Sums of squares for a spin-½ chain of period two with YIY, YY and XZ terms

Each cell n ∈ ℤ has two spins ½, with Pauli matrices (Xₙ, Yₙ, Zₙ) and (X′ₙ, Y′ₙ, Z′ₙ), and

H = Σₙ [Y′ₙY′ₙ₊₁ + 0.5 Y′ₙYₙ₊₁ − XₙZ′ₙ].

Bound the ground-state energy per cell, e, by writing H as a constant plus squares.

Bounds are rounded outwards (lower ones down, upper ones up), but values after ≈ are rounded to the nearest. Gaps come from the printed numbers, unless stated otherwise.

Term by term, e ≥ −2.5. Anticommuting terms do better: (Y′₁Y′₂ − X₁Z′₁)² = 2, which leaves 0.5Y′₁Y₂, so e ≥ −√2 − 0.5 ≥ −1.915.

A square A†A has a nonnegative mean, and a Pauli string's lies in [−1, 1]. Write ≃ for equality once summed over translates.
A = 7 − 4X₁Z′₁ + 2Y′₁Y₂ + 4Y′₁Y′₂ has A†A = 85 − 56X₁Z′₁ + 28Y′₁Y₂ + 16Y₂Y′₂ + 56Y′₁Y′₂ ≃ 85 − 56X₁Z′₁ + 16Y₁Y′₁ + 28Y′₁Y₂ + 56Y′₁Y′₂.
The summand of H is then ≃ (1/56) A†A − 85/56 − (2/7) Y₁Y′₁, so e ≥ −85/56 − 2/7 = −101/56 ≈ −1.8036.

Matrix-product states of bond dimension χ give e ≤ −1.562 (χ = 2) and −1.671 (χ = 4 to 32). The best product state found has −1.500, which puts the correlation energy at about 0.171. Gaps to −1.671 below are fractions of that.

A semidefinite program finds the best squares built from all strings, of limited length, in a window of sites (ordered 1, 1′, 2, …), with leftover terms of H bounded by their size:

most factors | most sites spanned | window | strings | e ≥ | gap | time
1 | 1 | 4 | 13 | −2.5 | 485% | 0.02 s
1 | 1 | 12 | 37 | −2.5 | 485% | 0.02 s
2 | 2 | 4 | 40 | −1.803 | 77% | 0.03 s
2 | 2 | 10 | 112 | −1.719 | 28% | 0.04 s
2 | 3 | 6 | 100 | −1.743 | 42% | 0.04 s
3 | 3 | 4 | 112 | −1.803 | 77% | 0.04 s
3 | 3 | 6 | 208 | −1.716 | 26% | 0.07 s
2 | 3 | 10 | 184 | −1.719 | 28% | 0.06 s
3 | 3 | 8 | 304 | −1.691 | 12% | 0.1 s
3 | 3 | 12 | 496 | −1.682 | 6.4% | 0.3 s
3 | 4 | 6 | 397 | −1.716 | 26% | 0.2 s
4 | 4 | 6 | 640 | −1.716 | 26% | 0.4 s
4 | 4 | 8 | 1024 | −1.691 | 12% | 1 s

So −1.682 ≤ e ≤ −1.671. The lower bound comes from the row (3, 3, 12), by a separate certificate that is not printed. The row (3, 3, 12) falls from −1.682 to −1.685 when the squares may not use the identity anywhere, −1.683 without Y′ₙY′ₙ₊₁ and −1.683 without XₙZ′ₙ. Dropping Y′ₙYₙ₊₁, YₙY′ₙ, XₙX′ₙYₙ₊₁, Y′ₙZₙ₊₁Z′ₙ₊₁ or Y′ₙXₙ₊₁X′ₙ₊₁ alone widens its unrounded gap by under 2%. Other strings, which it uses no more than these, were not tested.

uncertified mean | best row's optimum | trial state
Y′ₙY′ₙ₊₁ | −0.859 | −0.877
Y′ₙYₙ₊₁ | −0.859 | −0.877
XₙZ′ₙ | 0.393 | 0.356
YₙY′ₙ | 1.000 | 1.000